Raising a lower bound a few operators at a time: one N=O bond and one lone pair of dinitrogen trioxide with its O1–N2–N3–O4 dihedral at 30°

Dinitrogen trioxide (N₂O₃, SMILES O=N[N+](=O)[O-], with its heavy atoms numbered from the left), turned about its N2–N3 bond so that the dihedral O1–N2–N3–O4 is 30° (from 180°). Bond lengths in Å: O1–N2 1.16. We keep 6 electrons in 5 delocalized RHF/6-31G orbitals, named by their main parts, and freeze the other 32. Filled in the mean field: 1 = σ(O1–N2) + sp(O1), 2 = σ(O1–N2) − sp(O1), 3 = π(O1–N2). Empty: 4 = π*(O1–N2), 5 = σ*(O1–N2).

Let a_p and b_p remove an up and a down electron from orbital p, and E_pq = a_p†a_q + b_p†b_q. Then H = Σ h_pq E_pq + ½ Σ (pq|rs) (E_pq E_rs − δ_qr E_ps) is defined by these rounded integrals, with h_pq = h_qp and (pq|rs) = (qp|rs) = (rs|pq). Any others are set to zero. That can drop small repulsion integrals, apart from their mean field, which we add to h. With that and the rounding, this H is only a model of the active space. Energies are in millihartree.
h11 = −4948, h22 = −4016, h33 = −3580, h44 = −3181, h55 = −3063, h12 = −72, h15 = −417, h25 = −85, h34 = −472
(11|11) = 857, (11|22) = 664, (11|33) = 641, (11|44) = 621, (11|55) = 774, (22|22) = 802, (22|33) = 570, (22|44) = 556, (22|55) = 624, (33|33) = 578, (33|44) = 581, (33|55) = 609, (44|44) = 620, (44|55) = 630, (55|55) = 775
(12|12) = 105, (13|13) = 91, (14|14) = 46, (15|15) = 151, (23|23) = 42, (24|24) = 48, (25|25) = 98, (34|34) = 197, (35|35) = 31, (45|45) = 42
(11|12) = 80, (11|15) = 110, (11|25) = −17, (11|34) = 88, (22|12) = −69, (22|15) = 73, (22|25) = 94, (22|34) = 157, (33|12) = 21, (33|15) = 49, (33|25) = −14, (33|34) = 47, (44|12) = 37, (44|15) = 12, (44|25) = −38, (44|34) = −11, (55|12) = 92, (55|15) = 44, (55|25) = −44, (55|34) = 14
(12|15) = −39, (12|25) = −75, (12|34) = −89, (13|14) = 37, (13|23) = −18, (13|24) = −50, (13|35) = 10, (13|45) = 49, (14|23) = −33, (14|24) = −22, (14|35) = 30, (14|45) = 7, (15|25) = 74, (15|34) = 123, (23|24) = 29, (23|35) = −13, (23|45) = 7, (24|35) = 5, (24|45) = −22, (25|34) = 96

E₀ is the lowest energy of this finite-basis H for N↑ = 3 up and N↓ = 3 down electrons. Write u_p = a_p†a_p and d_p = b_p†b_p for the occupations. ⟨H⟩ is linear in the moments, the expectation values of normal-ordered products, which make up the reduced density matrices (RDMs). As H is real, we can take the state to be real, so that a product and its adjoint have the same moment. We also average every state over exchanging up and down, so that ⟨d1⟩ = ⟨u1⟩ and so on. Minimizing ⟨H⟩ over all values of the moments that meet a chosen set of necessary conditions is a semidefinite program, and gives a lower bound (the variational 2-RDM method, or bootstrap).

The N-representability conditions that we impose are:
- Sum rules: ⟨(N↑ − 3)X⟩ = ⟨(N↓ − 3)X⟩ = 0, where X is 1, a_p†a_q or b_p†b_q.
- Box bounds: a product of occupations has a moment between 0 and 1, and any other moment is within ±0.5.
- ⟨A†A⟩ ≥ 0 for each single operator A that is a product of one or two creators or annihilators.
- The square O†O has ⟨O†O⟩ ≥ 0 for every real combination O of the operators in a chosen basis, so that their moment matrix ⟨A†B⟩ is positive semidefinite. It has a block for each way of changing N↑ and N↓, up to exchanging them: a†a (with b†b and 1), a†b, aa, ba, a†a†, a†b†, a and a†. Complete blocks give the P (pair), Q (hole pair) and G (particle–hole) conditions.

This H is small enough to diagonalize, so we do that first. To make a trial state, we take the main kets of the exact lowest state, and optimize and round their amplitudes. This trial state, which we don't normalize, gives an upper bound. In its kets, pq creates the singlet pair a_p†b_q† + a_q†b_p†, and pp creates a_p†b_p†.
ψ = 500|11 22 33⟩ − 102|11 22 44⟩ − 19|22 33 55⟩ − 18|11 33 55⟩ − 17|11 25 34⟩ − 15|11 33 44⟩ − 13|11 22 34⟩ + 12|12 33 55⟩ − 11|15 22 34⟩ + 10|13 22 45⟩ − 7|11 22 55⟩ + 7|11 44 55⟩ − 6|22 33 44⟩ + 6|22 44 55⟩ − 5|12 44 55⟩ + 4|11 23 45⟩ − 3|12 33 44⟩
Its energy is U ≈ −15913.332, and its correlation energy, counted from its first ket, is 86. The orbitals hold 1.99, 1.99, 1.91, 0.09 and 0.02 electrons. By the gap we mean U minus the lower bound, and by a gain or loss a rise or fall of the lower bound. We also solve with complete blocks beforehand, and use that bound and E₀ to judge our progress and decide when to stop.

We start from 27 operators, and add 26 by a quick search that, after each solve, takes the candidate with the highest estimated gain per operator. That gives this basis:
Block a†a: 1, a1†a2, a1†a5, a2†a5, u3, a3†a4, a4†a3, u4, b2†b1, d2, b2†b5, d3, b3†b4, b4†b3, d4, b5†b1, b5†b2, d5
Block a†b: a1†b1, a1†b2, a1†b5, a2†b2, a2†b5, a3†b3, a3†b4, a4†b3, a4†b4, a5†b5
Block aa: a4a3
Block ba: b5a2, b3a3, b4a3, b3a4, b4a4, b5a5
Block a†a†: a1†a2†, a1†a5†, a2†a5†, a3†a4†
Block a†b†: a1†b1†, a1†b2†, a2†b2†, a2†b5†, a3†b3†, a3†b4†, a4†b3†, a4†b4†, a5†b1†, a5†b5†
Block a: a3, a4
Block a†: a3†, a4†
The bound is then −15950.8.

At each step we look for single operators or small groups that would rule out the current minimizer, and shortlist them, mainly by cheap estimates that use ψ. We try each candidate by solving again, and keep the one that raises the bound most per operator. Those that we show or work through are picked afterwards: the winner, and a sample that favours large gains and violations. Choices are made before rounding, and ties or very near ties are broken arbitrarily. Gains, losses and computed bounds follow from the rounded gaps, so a very small gain or loss shows as zero. Moments, matrix entries, weights and other diagnostics are each rounded from unrounded values, so they can disagree in the last digits, or show as zero when small. Numbers are computed in floating point unless they are called proved. Proved bounds are rounded outwards, and the windows between them come from the printed numbers, as do percentages. By the minimizer we mean the optimal moments, taken near their analytic centre if they aren't unique.

In tables, O combines the new operators, and perhaps some already in the basis, so that its square has a negative average at the minimizer.

Steps 1 and 2, showing only what we keep:
step | gap | add | O | ⟨O†O⟩ | in ψ | gain
1 | 37.5 | a2†b1 | a2†b1 + 0.8 a3†b4 | −0.078 | 0.031 | 7.4
2 | 30.1 | b1†b2 | b1†b2 + 0.7 a1†a2 + 0.7 d5 − 0.1 a3†a4 | −0.0085 | 0.0053 | 6.3

The dual solution is a certificate: it writes ⟨H⟩ as the bound plus nonnegative terms, such as weighted squares. A term's slack is its value in ψ, so the slacks add up to the gap and show where the bound, or ψ, falls short. In a tight certificate, an operator's square can therefore have a large weight only if the operator nearly annihilates ψ. A certificate's split into squares isn't unique, so squares that we quote in different places can come from different splits. If a square averages to −v at the minimizer, forcing it up to zero should raise the bound by about kv²/2, where k is its stiffness. A new operator often gains more than that, since it allows other squares too. One extra solve gives the stiffness of every square: 1/k = gᵀ(∇²Φ)⁻¹g, where g is the gradient of that average with respect to the independent moments, and Φ = −μ Σ log det is the interior-point solver's barrier, summed over the blocks and scalar inequalities, at the central path's point with μ = gap/200.

Step 3. The gap is 23.78. We try 25 candidates, and show 9.
Terms with most slack, taking at most one from each block: the square of a1†b5 + 0.18 a2†b5 − 0.14 a3†b4 − 0.11 a1†b2 + … with weight 707 has 7; the square of a1†a5 + 0.64 a2†a5 + 0.31 b3†b4 + 0.31 a3†a4 + … with weight 1261 has 6.
(a) The minimizer has ⟨a1†b3†b5a4⟩ = −0.098 (−0.02 in ψ; coefficient 120 in ⟨H⟩, counting every term with this moment), ⟨u1d3⟩ = 0.939 (0.952 in ψ), ⟨a1†b3†b4a5⟩ = −0.070 (−0.040 in ψ; coefficient 492 in ⟨H⟩), ⟨u1⟩ = 0.989, ⟨u3⟩ = 0.949, ⟨u4⟩ = 0.06, ⟨u5⟩ = 0.02, ⟨u4d5⟩ = 0.01 and ⟨a1†b3†b1a3⟩ = −0.003. For O = a3†b1† + 0.8 a1†b3† + 0.2 a5†b4†,
⟨O†O⟩ = 1.64[1 − ⟨u1⟩ − ⟨u3⟩ + ⟨u1d3⟩] + 0.04[1 − ⟨u4⟩ − ⟨u5⟩ + ⟨u4d5⟩] + 1.6⟨a1†b3†b1a3⟩ + 0.4⟨a1†b3†b5a4⟩ + 0.32⟨a1†b3†b4a5⟩ = 0.002 + 0.037 − 0.005 − 0.039 − 0.022 = −0.027, against 0.024 in ψ.
Adding a1†b3†, a3†b1† and a5†b4† would give the enlarged matrix the lowest eigenvalue −0.017, whose eigenvector's square has stiffness 13000, which suggests a gain of 1.9. They gain 1.90, though none of them helps alone.
(b) The minimizer has ⟨a1†b3†b5a4⟩ = −0.10 (−0.02 in ψ; coefficient 120 in ⟨H⟩). For A = a1†b5, B = a3†b4, C = a4†b3 and D = a5†b1,
⟨A†A⟩ = ⟨u5⟩ − ⟨u1d5⟩ = 0.0103
⟨A†B⟩ = −⟨a1†b4†b5a3⟩ = 0.0198, ⟨B†B⟩ = ⟨u4⟩ − ⟨u3d4⟩ = 0.045
⟨A†C⟩ = −⟨a1†b3†b5a4⟩ = 0.098, ⟨B†C⟩ = −⟨a3†b3†b4a4⟩ = 0.190, ⟨C†C⟩ = ⟨u3⟩ − ⟨u3d4⟩ = 0.94
⟨A†D⟩ = −⟨a1†b1†b5a5⟩ = 0.053, ⟨B†D⟩ = −⟨a1†b3†b5a4⟩ = 0.098, ⟨C†D⟩ = −⟨a1†b4†b5a3⟩ = 0.02, ⟨D†D⟩ = ⟨u1⟩ − ⟨u1d5⟩ = 0.98
So O = A + 0.9B − 0.3C − 0.1D has ⟨O†O⟩ = −0.012, against 0.012 in ψ.
Adding a5†b1 would give eigenvalue −0.0090 and stiffness 50000, so we expect 2.0. It gains 2.25.
Gains from other candidates: u2 → 0.74; u5 → 1.04; b1†b5 → 1.14; b1a1 → 0.34; b1a1 and b2a2 → 0.74; a1†b3† and a4†b5† → 0.67; a1†b5† → 0.53.
We keep a5†b1, which moves an electron from σ(O1–N2) + sp(O1) to σ*(O1–N2) and flips its spin.

Step 4. The gap is 21.53. We try 24 candidates, and show 8.
The off-diagonal moments that lower the minimizer's energy most, relative to ψ, are ⟨a1†b3†b4a5⟩ = −0.071 (−0.040 in ψ; coefficient 492 in ⟨H⟩), ⟨a1†b3†b5a4⟩ = −0.09 (−0.02 in ψ; coefficient 120 in ⟨H⟩) and ⟨a3†b3†b5a5⟩ = −0.10 (−0.01 in ψ; coefficient 62 in ⟨H⟩).
The minimizer has ⟨u3d5⟩ = 0.01448 (0.006 in ψ), ⟨u5d5⟩ = 0.0117 (0.004 in ψ), ⟨u3⟩ = 0.9495 (0.954 in ψ), ⟨u5⟩ = 0.0166, ⟨u3u5⟩ = 0.01033 and ⟨u3d3⟩ = 0.9469. For O = u3 − d3 + 0.8 u5 − 0.8 d5,
⟨O†O⟩ = 2⟨u3⟩ + 1.28⟨u5⟩ − 2⟨u3d3⟩ + 3.2⟨u3u5⟩ − 3.2⟨u3d5⟩ − 1.28⟨u5d5⟩ = 1.89900 + 0.02125 − 1.89380 + 0.03306 − 0.04634 − 0.01498 = −0.00181, against 0.023 in ψ.
Adding u5 would give eigenvalue −0.0018 and stiffness 6900, so we expect 0.01. It gains 0.69.
Other candidates:
add | lowest eigenvector of the enlarged matrix | eigenvalue −v | eigenvector's square in ψ | k | kv²/2 | gain
a5†a1 | 0.7 b3†b4 + 0.6 a3†a4 + 0.3 a2†a5 + 0.06 a5†a1 + … | −0.0026 | 0.0045 | 130000 | 0.44 | 1.54
a5†a2 | 0.6 a3†a4 + 0.4 a2†a5 + 0.4 b3†b4 + 0.06 a5†a2 + … | −0.0021 | 0.0035 | 200000 | 0.44 | 1.26
b1†b5 | 0.7 a1†a5 + 0.7 b1†b5 − 0.2 b3†b4 − 0.1 a3†a4 + … | −0.0069 | 0.0040 | 30000 | 0.71 | 1.00
a5†b2 | 0.6 a2†b5 + 0.5 a1†b5 + 0.4 a3†b4 − 0.06 a5†b2 + … | −0.0033 | 0.0048 | 78000 | 0.42 | 0.88
b1a1, b2a2 | 0.8 b5a5 + 0.5 b4a4 − 0.2 b5a2 + 0.2 b3a3 + … | −0.0059 | 0.0061 | 52000 | 0.91 | 0.78
a1†b3†, a3†b1†, a4†b5† | 0.7 a1†b3† + 0.7 a3†b1† + 0.1 a4†b5† | −0.014 | 0.0072 | 14000 | 1.4 | 1.46
a1†b3†, a3†b1†, a5†b4† | 0.7 a3†b1† + 0.7 a1†b3† + 0.1 a5†b4† | −0.014 | 0.0072 | 14000 | 1.4 | 1.46
We keep a5†a1, which moves an electron from σ(O1–N2) + sp(O1) to σ*(O1–N2).

Step 5. The gap is 19.99. We try 23 candidates, and show 7.
The minimizer has ⟨a3†b3†b5a5⟩ = −0.0981 (−0.01 in ψ; coefficient 62 in ⟨H⟩), ⟨u1d1⟩ = 0.99, ⟨u3d3⟩ = 0.945, ⟨u4d4⟩ = 0.050, ⟨u5d5⟩ = 0.0108, ⟨a1†b1†b3a3⟩ = 0.01, ⟨a1†b1†b4a4⟩ = −0.038, ⟨a1†b1†b5a5⟩ = −0.043, ⟨a3†b3†b4a4⟩ = −0.191 and ⟨a4†b4†b5a5⟩ = 0.0179. For O = b5a5 + 0.3 b4a4 + 0.16 b3a3 + 0.05 b1a1,
⟨O†O⟩ = ⟨u5d5⟩ + 0.09⟨u4d4⟩ + 0.0256⟨u3d3⟩ + 0.0025⟨u1d1⟩ + 0.6⟨a4†b4†b5a5⟩ + 0.32⟨a3†b3†b5a5⟩ + 0.1⟨a1†b1†b5a5⟩ + 0.096⟨a3†b3†b4a4⟩ + 0.03⟨a1†b1†b4a4⟩ + 0.016⟨a1†b1†b3a3⟩ = 0.0420 (diagonal) − 0.0443 (cross terms) = −0.0023, against 0.010 in ψ.
Adding b1a1 would give eigenvalue −0.0026 and stiffness 120000, so we expect 0.41. It gains 0.35.
Other candidates:
add | eigenvector | −v | in ψ | k | kv²/2 | gain
a5†a2 | 0.6 a3†a4 + 0.6 b3†b4 + 0.4 a2†a5 + 0.06 a5†a2 + … | −0.0028 | 0.0024 | 180000 | 0.71 | 1.58
b1†b5 | 0.7 a1†a5 + 0.7 b1†b5 − 0.1 d4 − 0.08 b3†b4 + … | −0.0055 | 0.0033 | 33000 | 0.50 | 0.77
a5†b2 | 0.7 a2†b5 + 0.5 a1†b5 + 0.4 a3†b4 − 0.06 a5†b2 + … | −0.0032 | 0.0045 | 89000 | 0.46 | 0.92
b1a1, b2a2 | 0.8 b5a5 + 0.5 b4a4 − 0.2 b5a2 + 0.2 b3a3 + … | −0.0057 | 0.0063 | 65000 | 1.1 | 0.85
b2a2 | 0.8 b5a5 + 0.4 b4a4 − 0.3 b5a2 + 0.06 b2a2 + … | −0.0031 | 0.0078 | 97000 | 0.47 | 0.45
a1†b3†, a3†b1†, a5†b4† | 0.8 a3†b1† + 0.6 a1†b3† + 0.1 a5†b4† | −0.013 | 0.0064 | 15000 | 1.3 | 1.28
We keep a5†a2, which moves an electron from σ(O1–N2) − sp(O1) to σ*(O1–N2).

Step 6. The gap is 18.41. We try 22 candidates, and show 8.
Slack in each block or other part of the certificate, leaving out any that rounds to zero: a†a 5.6, a†b 7.2, ba 2.0, a†a† 0.8, a†b† 2.8.
The minimizer has ⟨u1d3⟩ = 0.937 (0.952 in ψ), ⟨a1†b3†b5a4⟩ = −0.082 (−0.02 in ψ; coefficient 120 in ⟨H⟩), ⟨u1⟩ = 0.990, ⟨u3⟩ = 0.946, ⟨u4⟩ = 0.06, ⟨u5⟩ = 0.01, ⟨u4d5⟩ = 0.00, ⟨a1†b3†b1a3⟩ = −0.002 and ⟨a1†b3†b4a5⟩ = −0.07. For O = a3†b1† + 0.9 a1†b3† + 0.1 a5†b4†,
⟨O†O⟩ = 1.81[1 − ⟨u1⟩ − ⟨u3⟩ + ⟨u1d3⟩] + 0.01[1 − ⟨u4⟩ − ⟨u5⟩ + ⟨u4d5⟩] + 1.8⟨a1†b3†b1a3⟩ + 0.2⟨a1†b3†b5a4⟩ + 0.18⟨a1†b3†b4a5⟩ = 0.002 + 0.009 − 0.004 − 0.016 − 0.013 = −0.022, against 0.0053 in ψ.
Adding a1†b3†, a3†b1† and a5†b4† would give eigenvalue −0.014 and stiffness 16000, so we expect 1.6. They gain 1.34, though none of them helps alone.
Other candidates:
add | eigenvector | −v | in ψ | k | kv²/2 | gain
u1 | 0.5 u1 + 0.5 d5 − 0.4 u3 − 0.4 d4 + … | −0.0037 | 0.0071 | 10000 | 0.07 | 0.24
b1†b5 | 0.7 a1†a5 + 0.7 b1†b5 − 0.09 d4 − 0.07 u4 + … | −0.0056 | 0.0030 | 40000 | 0.63 | 0.92
a5†b2 | 0.7 a2†b5 + 0.5 a1†b5 + 0.3 a4†b4 − 0.06 a5†b2 + … | −0.0031 | 0.0039 | 120000 | 0.58 | 1.03
b1a1, b2a2 | 0.8 b5a5 + 0.4 b4a4 − 0.2 b5a2 + 0.2 b3a3 + … | −0.0056 | 0.0064 | 74000 | 1.2 | 0.86
b2a2 | 0.9 b5a5 + 0.4 b4a4 − 0.3 b5a2 + 0.06 b2a2 + … | −0.0031 | 0.0080 | 110000 | 0.53 | 0.46
b2a5 | 0.7 b4a4 − 0.4 b5a2 − 0.4 b2a5 − 0.4 b4a3 + … | −0.0019 | 0.0048 | 44000 | 0.08 | 0.13
a1†b3†, a3†b1†, a4†b5† | 0.8 a1†b3† + 0.7 a3†b1† + 0.1 a4†b5† | −0.014 | 0.0065 | 16000 | 1.6 | 1.34
We keep a5†b2, which moves an electron from σ(O1–N2) − sp(O1) to σ*(O1–N2) and flips its spin.

Step 7. The gap is 17.38. We try 21 candidates, and show 9.
Terms with most slack: the square of a1†b5 + 0.2 a2†b2 − 0.18 a3†b4 + 0.18 a2†b5 + … with weight 791 has 3.5; the square of a1†a5 + 0.5 a2†a5 + 0.32 a3†a4 − 0.31 + … with weight 1231 has 2.9.
(a) The minimizer has ⟨u1d3⟩ = 0.937 (0.952 in ψ) and ⟨a1†b3†b5a4⟩ = −0.08 (−0.02 in ψ; coefficient 120 in ⟨H⟩). For A = a1†b3†, B = a3†b1† and C = a4†b5†,
⟨A†A⟩ = 1 − ⟨u1⟩ − ⟨u3⟩ + ⟨u1d3⟩ = 0
⟨A†B⟩ = ⟨a1†b3†b1a3⟩ = −0.002, ⟨B†B⟩ = 1 − ⟨u1⟩ − ⟨u3⟩ + ⟨u1d3⟩ = 0
⟨A†C⟩ = ⟨a1†b3†b5a4⟩ = −0.08, ⟨B†C⟩ = ⟨a1†b3†b4a5⟩ = −0.07, ⟨C†C⟩ = 1 − ⟨u4⟩ − ⟨u5⟩ + ⟨u4d5⟩ = 0.93
So O = A + 0.9B + 0.1C has ⟨O†O⟩ = −0.023, against 0.0053 in ψ.
Adding a1†b3†, a3†b1† and a4†b5† would give eigenvalue −0.014 and stiffness 16000, so we expect 1.6. They gain 1.28, though none of them helps alone.
(b) The minimizer has ⟨a1†a4†a5a3⟩ = −0.018 (−0.011 in ψ; coefficient −296 in ⟨H⟩) and ⟨a1†b5†b1a5⟩ = −0.0008 (0.0017 in ψ; coefficient 302 in ⟨H⟩). For A = a1†a5, B = b1†b5, C = a3†a4 and D = b3†b4,
⟨A†A⟩ = ⟨u5⟩ − ⟨u1u5⟩ = 0.0095
⟨A†B⟩ = ⟨a1†b5†b1a5⟩ = −0.0008, ⟨B†B⟩ = ⟨u5⟩ − ⟨u1u5⟩ = 0.0095
⟨A†C⟩ = −⟨a1†a4†a5a3⟩ = 0.0184, ⟨B†C⟩ = ⟨a1†b4†b3a5⟩ = 0.0073, ⟨C†C⟩ = ⟨u4⟩ − ⟨u3u4⟩ = 0.053
⟨A†D⟩ = ⟨a1†b4†b3a5⟩ = 0.0073, ⟨B†D⟩ = −⟨a1†a4†a5a3⟩ = 0.0184, ⟨C†D⟩ = ⟨a3†b4†b3a4⟩ = 0.003, ⟨D†D⟩ = ⟨u4⟩ − ⟨u3u4⟩ = 0.053
So O = A + B − 0.4C − 0.4D has ⟨O†O⟩ = −0.0058, against 0.0020 in ψ.
Adding b1†b5 would give eigenvalue −0.0057 and stiffness 40000, so we expect 0.65. It gains 1.01.
Gains from other candidates: u1 → 0.22; b1a1 → 0.37; b1a1 and b2a2 → 0.83; b2a2 → 0.41; b1a5 → 0.05; b2a5 → 0.12; a1†b3†, a3†b1† and a5†b4† → 1.28.
We keep b1†b5, which moves an electron from σ*(O1–N2) to σ(O1–N2) + sp(O1). Since b1†b5 puts an electron into the nearly full σ(O1–N2) + sp(O1), it nearly annihilates ψ, and its square averages to only 0.0043 there. The new certificate has b1†b5 in the square of b1†b5 + 0.42 b2†b5 + 0.36 a2†a5 + 0.16 a4†a3 + …, with weight 911, and its cross terms with b1†b5 supply 284 of the coefficient 492 of ⟨a1†b3†b4a5⟩ in ⟨H⟩.

Step 8. The gap is 16.37. We try 20 candidates, and show 7.
(a) The minimizer has ⟨u5⟩ = 0.014 (0.010 in ψ) and ⟨u1d5⟩ = 0.0053 (0.0072 in ψ). For A = a5†b1† and B = a5†b2†,
⟨A†A⟩ = 1 − ⟨u1⟩ − ⟨u5⟩ + ⟨u1d5⟩ = 0.00074
⟨A†B⟩ = −⟨a1†a2⟩ + ⟨d5a1†a2⟩ = 0.00249, ⟨B†B⟩ = 1 − ⟨u2⟩ − ⟨u5⟩ + ⟨u2d5⟩ = 0.0054
So O = A − 0.4B has ⟨O†O⟩ = −0.00039, against 0.0012 in ψ.
Adding a5†b2† would give eigenvalue −0.00053 and stiffness 100000, so we expect 0.01. It gains 0.09.
(b) The minimizer has ⟨a1†b3†b5a4⟩ = −0.08 (−0.02 in ψ; coefficient 120 in ⟨H⟩) and ⟨u1d3⟩ = 0.939 (0.952 in ψ). For A = a1†b3†, B = a3†b1†, C = a4†b5† and D = a5†b4†,
⟨A†A⟩ = 1 − ⟨u1⟩ − ⟨u3⟩ + ⟨u1d3⟩ = 0
⟨A†B⟩ = ⟨a1†b3†b1a3⟩ = −0.002, ⟨B†B⟩ = 1 − ⟨u1⟩ − ⟨u3⟩ + ⟨u1d3⟩ = 0
⟨A†C⟩ = ⟨a1†b3†b5a4⟩ = −0.076, ⟨B†C⟩ = ⟨a1†b3†b4a5⟩ = −0.071, ⟨C†C⟩ = 1 − ⟨u4⟩ − ⟨u5⟩ + ⟨u4d5⟩ = 0.93
⟨A†D⟩ = ⟨a1†b3†b4a5⟩ = −0.071, ⟨B†D⟩ = ⟨a1†b3†b5a4⟩ = −0.076, ⟨C†D⟩ = ⟨a4†b5†b4a5⟩ = 0.00, ⟨D†D⟩ = 1 − ⟨u4⟩ − ⟨u5⟩ + ⟨u4d5⟩ = 0.93
So O = A + B + 0.2C + 0.2D has ⟨O†O⟩ = −0.047, against 0.036 in ψ.
Adding a1†b3†, a3†b1†, a4†b5† and a5†b4† would give eigenvalue −0.025 and stiffness 12000, so we expect 3.8. They gain 3.97.
Gains from other candidates: a1†a3, a5†a4, b1†b3 and b5†b4 → 3.89; a1†b4, a3†b5, a4†b1 and a5†b3 → 1.37; b1a1 → 0.43; b1a1 and b2a2 → 0.81; a2†b1† → 0.87.
We keep a1†b3†, a3†b1†, a4†b5† and a5†b4†.

Step 9. The gap is 12.40. We try 29 candidates, and show 12.
Terms with most slack: the square of a2†a5 + 0.94 a1†a5 + 0.91 b1†b5 − 0.94 + … with weight 280 has 1.6; the square of a1†b2† − 0.79 a1†b1† − 0.69 a5†b1† − 0.68 a2†b2† + … with weight 364 has 1.5.
(a) The minimizer has ⟨u4⟩ = 0.052 (0.047 in ψ) and ⟨d1a3†a4⟩ = −0.0230 (−0.0195 in ψ; coefficient 352 in ⟨H⟩). For A = a1†b4†, B = a1†b3†, C = a4†b5† and D = a5†b4†,
⟨A†A⟩ = 1 − ⟨u1⟩ − ⟨u4⟩ + ⟨u1d4⟩ = 0
⟨A†B⟩ = −⟨a3†a4⟩ + ⟨d1a3†a4⟩ = −0.0024, ⟨B†B⟩ = 1 − ⟨u1⟩ − ⟨u3⟩ + ⟨u1d3⟩ = 0.0078
⟨A†C⟩ = ⟨a1†b4†b5a4⟩ = 0.001, ⟨B†C⟩ = ⟨a1†b3†b5a4⟩ = −0.048, ⟨C†C⟩ = 1 − ⟨u4⟩ − ⟨u5⟩ + ⟨u4d5⟩ = 0.94
⟨A†D⟩ = −⟨a1†a5⟩ + ⟨d4a1†a5⟩ = 0.002, ⟨B†D⟩ = ⟨a1†b3†b4a5⟩ = −0.052, ⟨C†D⟩ = ⟨a4†b5†b4a5⟩ = 0.01, ⟨D†D⟩ = 1 − ⟨u4⟩ − ⟨u5⟩ + ⟨u4d5⟩ = 0.94
So O = A + 0.6B + 0.03C + 0.03D has ⟨O†O⟩ = −0.0018, against 0.0031 in ψ.
Adding a1†b4† would give eigenvalue −0.0022 and stiffness 32000, so we expect 0.08. It gains 0.13.
(b) The minimizer has ⟨u4⟩ = 0.052 (0.047 in ψ) and ⟨a1†b4†b5a3⟩ = −0.012 (−0.005 in ψ; coefficient 196 in ⟨H⟩). For A = a1†b4†, B = a3†b2† and C = a3†b5†,
⟨A†A⟩ = 1 − ⟨u1⟩ − ⟨u4⟩ + ⟨u1d4⟩ = 0
⟨A†B⟩ = ⟨a1†b4†b2a3⟩ = 0.0036, ⟨B†B⟩ = 1 − ⟨u2⟩ − ⟨u3⟩ + ⟨u2d3⟩ = 0.001
⟨A†C⟩ = ⟨a1†b4†b5a3⟩ = −0.012, ⟨B†C⟩ = −⟨a2†a5⟩ + ⟨d3a2†a5⟩ = 0.001, ⟨C†C⟩ = 1 − ⟨u3⟩ − ⟨u5⟩ + ⟨u3d5⟩ = 0.04
So O = A − 0.6B + 0.3C has ⟨O†O⟩ = −0.0079, against 0.0048 in ψ.
Adding a1†b4†, a3†b2† and a3†b5† would give eigenvalue −0.0081 and stiffness 28000, so we expect 0.92. They gain 1.50, and separately they gain 0.13, 0.17 and 0.12.
Gains from other candidates: a2†a1 → 0.10; u2 → 0.37; b1a1 → 0.35; b5a1 → 0.08; b1a5 → 0.09; b2a5 → 0.09; a1†a4†, a2†a3† and a3†a5† → 0.67; a1†a4† and a3†a5† → 0.37; a2†b1† → 0.50; a2†b3† → 0.17.
We keep a1†b4†, a3†b2† and a3†b5†. The new certificate has a3†b5† in the square of a1†b4† + 0.25 a1†b3† + 0.24 a3†b5† + 0.24 a3†b1† + …, with weight 332, and its cross terms with a3†b5† supply 161 of the coefficient 196 of ⟨a1†b4†b5a3⟩ in ⟨H⟩.

Step 10. The gap is 10.90. We try 25 candidates, and show 8.
Off the diagonal, the energy is lowered most by ⟨a1†b3†b4a5⟩ = −0.053 (−0.040 in ψ; coefficient 492 in ⟨H⟩), ⟨a2†b3†b4a5⟩ = −0.056 (−0.041 in ψ; coefficient 384 in ⟨H⟩), ⟨a3†b3†b5a5⟩ = −0.08 (−0.01 in ψ; coefficient 62 in ⟨H⟩) and ⟨a1†a5⟩ = 0.0038 (0.0016 in ψ; coefficient −1668 in ⟨H⟩).
add | eigenvector | −v | in ψ | k | kv²/2 | gain
u2 | 0.5 b3†b4 − 0.4 a1†a2 + 0.3 u2 − 0.4 + … | −0.00032 | 0.0011 | 540000 | 0.03 | 0.30
b1a1 | 0.9 b5a5 + 0.4 b4a4 + 0.2 b3a3 + 0.05 b1a1 + … | −0.0028 | 0.0064 | 82000 | 0.32 | 0.25
b5a1 | 0.7 b4a4 + 0.6 b5a1 + 0.3 b5a5 + 0.2 b3a3 + … | −0.0054 | 0.0045 | 2100 | 0.03 | 0.09
b1a5 | 0.7 b4a4 + 0.6 b1a5 − 0.3 b5a2 + 0.2 b5a5 + … | −0.0065 | 0.0035 | 2400 | 0.05 | 0.13
a1†a4†, a3†a5† | 0.9 a1†a4† + 0.3 a3†a5† | −0.0048 | 0.0012 | 37000 | 0.43 | 0.26
a2†b1† | 0.7 a1†b2† + 0.7 a2†b1† − 0.1 a2†b5† − 0.1 a4†b3† + … | −0.0015 | 0.00031 | 140000 | 0.16 | 0.33
a2†b4† | 0.6 a2†b4† − 0.6 a3†b1† − 0.4 a1†b3† + 0.3 a3†b2† + … | −0.0025 | 0.0016 | 37000 | 0.12 | 0.29
a4†b2† | 0.7 a4†b2† − 0.5 a3†b1† − 0.5 a1†b3† + 0.2 a3†b2† + … | −0.0036 | 0.0010 | 39000 | 0.25 | 0.51
We keep a4†b2†, which puts a pair into σ(O1–N2) − sp(O1) and π*(O1–N2). Since a4†b2† puts an electron into the nearly full σ(O1–N2) − sp(O1), it nearly annihilates ψ, and its square averages to only 0.0029 there. The new certificate has a4†b2† in the square of a3†b1† + 0.64 a1†b3† − 0.51 a3†b2† − 0.47 a4†b2† + …, with weight 212, and its cross terms with a4†b2† supply 103 of the coefficient 628 of ⟨d2a3†a4⟩ in ⟨H⟩.

Step 11. The gap is 10.39. We try 24 candidates, and show 10.
(a) The minimizer has ⟨a1†b5†b4a4⟩ = −0.0094 (0.000 in ψ; coefficient 28 in ⟨H⟩), ⟨u1d5⟩ = 0.0079, ⟨u3d3⟩ = 0.95, ⟨u4d4⟩ = 0.0433, ⟨a1†b5†b3a3⟩ = 0.003 and ⟨a3†b3†b4a4⟩ = −0.191. For O = b4a4 + 0.8 b5a1 + 0.2 b3a3,
⟨O†O⟩ = ⟨u4d4⟩ + 0.64⟨u1d5⟩ + 0.04⟨u3d3⟩ + 1.6⟨a1†b5†b4a4⟩ + 0.4⟨a3†b3†b4a4⟩ + 0.32⟨a1†b5†b3a3⟩ = 0.0433 + 0.0051 + 0.0380 − 0.0150 − 0.0764 + 0.0010 = −0.0040, against 0.0058 in ψ.
Adding b5a1 would give eigenvalue −0.0037 and stiffness 2500, so we expect 0.02. It gains 0.06.
(b) The minimizer has ⟨u4⟩ = 0.050 (0.047 in ψ) and ⟨a1†b4†b1a4⟩ = −0.0036 (−0.0008 in ψ; coefficient 92 in ⟨H⟩). For A = a1†b4† and B = a4†b1†,
⟨A†A⟩ = 1 − ⟨u1⟩ − ⟨u4⟩ + ⟨u1d4⟩ = 0.0019
⟨A†B⟩ = ⟨a1†b4†b1a4⟩ = −0.0036, ⟨B†B⟩ = 1 − ⟨u1⟩ − ⟨u4⟩ + ⟨u1d4⟩ = 0.0019
So O = A + B has ⟨O†O⟩ = −0.0034, against 0.0038 in ψ.
Adding a4†b1† would give eigenvalue −0.0023 and stiffness 88000, so we expect 0.23. It gains 0.45.
Gains from other candidates: u1 → 0.05; a4a1, a4a2 and a5a3 → 0.23; b2a2 → 0.27; b1a5 → 0.08; b2a5 → 0.08; a1†a4†, a2†a4† and a3†a5† → 0.31; a1†a4† and a3†a5† → 0.26; a5†b3† → 0.23.
We keep a4†b1†, which puts a pair into σ(O1–N2) + sp(O1) and π*(O1–N2). The operator a4†b1† − 0.9 a4†b2† puts an electron into the combination of orbitals φ1 − 0.9φ2 (where φ_p is orbital p), which already holds 1.00 down electrons. So its square averages to only 0.00054 in ψ, against 0.0027 for a4†b1† alone. The new certificate has a4†b1† in the square of a3†b2† − 0.86 a1†b4† − 0.83 a4†b1† + 0.39 a4†b2† + …, with weight 130, and its cross terms with a4†b1† supply −214 of the coefficient −356 of ⟨a1†b4†b3a2⟩ in ⟨H⟩.

Step 12. The gap is 9.94. We try 41 candidates.
As a check, we then solve for each operator not yet in block ba, with these gains: b1a1 → 0.20; b2a1 → 0.00; b3a1 → 0.00; b4a1 → 0.00; b5a1 → 0.04; b1a2 → 0.00; b2a2 → 0.24; b3a2 → 0.00; b4a2 → 0.00; b1a3 → 0.00; b2a3 → 0.00; b5a3 → 0.00; b1a4 → 0.00; b2a4 → 0.00; b5a4 → 0.00; b1a5 → 0.06; b2a5 → 0.06; b3a5 → 0.00; b4a5 → 0.00.
And for each not yet in block a†b†: a1†b5† → 0.00; a2†b1† → 0.20; a2†b3† → 0.07; a2†b4† → 0.06; a5†b2† → 0.05; a5†b3† → 0.21.
The best of these is also the best of our candidates. We keep b2a2, which takes a pair from σ(O1–N2) − sp(O1). The new certificate has b2a2 in the square of b4a4 + 0.64 b5a5 − 0.47 b5a2 + 0.06 b2a2 + …, with weight 65.

Step 13. The gap is 9.70. We try 40 candidates, and show 11.
Slack by part: single operators 0.2, a†a 3.3, a†b 1.5, ba 0.4, a†a† 0.3, a†b† 4.0.
(a) The minimizer has ⟨a3†b3†b5a5⟩ = −0.0670 (−0.01 in ψ; coefficient 62 in ⟨H⟩), ⟨u1d1⟩ = 0.99, ⟨u2d2⟩ = 0.99, ⟨u3d3⟩ = 0.95, ⟨u5d5⟩ = 0.00776, ⟨a1†b1†b2a2⟩ = 0.00, ⟨a1†b1†b3a3⟩ = 0.009, ⟨a1†b1†b5a5⟩ = −0.0506, ⟨a2†b2†b3a3⟩ = 0.01 and ⟨a2†b2†b5a5⟩ = −0.0359. For O = b5a5 + 0.07 b3a3 + 0.05 b1a1 + 0.04 b2a2,
⟨O†O⟩ = ⟨u5d5⟩ + 0.0049⟨u3d3⟩ + 0.0025⟨u1d1⟩ + 0.0016⟨u2d2⟩ + 0.14⟨a3†b3†b5a5⟩ + 0.1⟨a1†b1†b5a5⟩ + 0.08⟨a2†b2†b5a5⟩ + 0.007⟨a1†b1†b3a3⟩ + 0.0056⟨a2†b2†b3a3⟩ + 0.004⟨a1†b1†b2a2⟩ = 0.01647 (diagonal) − 0.01719 (cross terms) = −0.00072, against 0.0045 in ψ.
Adding b1a1 would give eigenvalue −0.0030 and stiffness 57000, so we expect 0.26. It gains 0.23.
(b) The minimizer has ⟨u4u5⟩ = 0.012 (0.002 in ψ). For A = b4†b5, B = b3†b1 and C = b3†b2,
⟨A†A⟩ = ⟨u5⟩ − ⟨u4u5⟩ = 0
⟨A†B⟩ = ⟨a1†a4†a5a3⟩ = −0.014, ⟨B†B⟩ = ⟨u1⟩ − ⟨u1u3⟩ = 0.04
⟨A†C⟩ = ⟨a2†a4†a5a3⟩ = −0.015, ⟨B†C⟩ = ⟨a1†a2⟩ − ⟨u3a1†a2⟩ = −0.006, ⟨C†C⟩ = ⟨u2⟩ − ⟨u2u3⟩ = 0.04
So O = A + 0.3B + 0.3C has ⟨O†O⟩ = −0.011, against 0.0029 in ψ.
Adding b3†b1, b3†b2 and b4†b5 would give eigenvalue −0.0092 and stiffness 16000, so we expect 0.68. They gain 0.33, though none of them helps alone.
Gains from other candidates: a1†a4, b3†b1 and b4†b5 → 0.19; b3†b1 and b4†b5 → 0.12; a1†b4, a2†b4 and a4†b5 → 0.08; b5a1 → 0.06; b1a5 → 0.08; b2a5 → 0.06; a1†a4† and a3†a5† → 0.24; a2†b1† → 0.23; a5†b3† → 0.19.
We keep b1a1, which takes a pair from σ(O1–N2) + sp(O1). To see why b5a5 and b1a1 go together, note that b5a5|22 33 55⟩ = b1a1|11 22 33⟩. These kets have amplitudes −19 and 500 in ψ, so they cancel in b5a5 + 0.038 b1a1. Its square averages to 0.0029 in ψ, against 0.0044 for b5a5 alone. The new certificate has b1a1 in the square of b5a5 + 0.8 b4a4 − 0.33 b5a2 + 0.07 b1a1 + …, with weight 62.

At step 12 we also tried adding many operators at once and pruning them, but got no better small group. With 18 operators added, the bound is −15922.80 and the gap is 9.47. We stop here to keep the program small.

To judge what completing one block would gain, we can add up kv²/2 over the negative eigenvectors that it would have at the last minimizer:
block | lowest eigenvalue | Σ kv²/2 | gain
a†a | −0.022 | 2.6 | 5.26
a†b | −0.012 | 0.32 | 0.86
aa | −0.0091 | 0.64 | 0.32
ba | −0.0093 | 0.30 | 0.50
a†a† | −0.011 | 0.67 | 0.53
a†b† | −0.0023 | 0.26 | 0.50
Completing every block, which gives all of P, Q and G, would leave a gap of 3.62. Adding the T1 and T2 conditions as well, ⟨O†O + OO†⟩ ≥ 0 for every cubic O, would leave 0.486.

Call an orbital full if it holds over 1.5 electrons in ψ, empty if under 0.5, and otherwise half-full. This is what the bound loses when a whole class of operators is taken out of the basis, leaving aside the constant and any linear operators:
takes electrons from | puts them into | operators | loss
full | full | 11 | 706
empty | full | 9 | 856
full | empty | 9 | 444
empty | empty | 5 | 200.5
empty, full | – | 4 | 4.09
full, full | – | 3 | 2.76
empty, empty | – | 2 | 37.2
– | full, full | 8 | 441
– | empty, full | 11 | 455
– | empty, empty | 4 | 75.6

The sum-of-squares certificate for the conditions that we chose, rounded to rational numbers and verified in exact arithmetic, proves E₀ ≥ −15922.80. These are some of its main squares:
weight | operator | slack
875 | b1†b5 + 0.48 b2†b5 + 0.45 a2†a5 + 0.23 a3†a4 + … | 1.0
454 | b1†b2 − 0.89 d2 − 0.81 d3 + 2.16 + … | 1.0
427 | a1†a5 + 0.49 b2†b5 + 0.33 a2†a5 + 0.15 d2 + … | 0.3
234 | a3†b3† + 0.3 a1†b1† + 0.21 a4†b4† + 0.08 a5†b5† + … | 0.6
227 | b3†b4 + 0.83 a3†a4 − 0.47 u3 + 0.63 + … | 1.0
73 | b4a4 + 0.5 b5a5 − 0.49 b5a2 − 0.29 b3a4 + … | 0.3
Note that d2|11 22 33⟩ = |11 22 33⟩. So this ket of ψ is annihilated by d2 − 1. Its square averages to 0.006 in ψ, against 1.0 for d2 alone.

With the trial state, we have proved −15922.80 ≤ E₀ ≤ −15913.33, a window of 9.47, or 11% of ψ's correlation energy. Our earlier diagonalization gave E₀ ≈ −15913.77, so the lower bound is off by 9.03 and the upper by 0.44.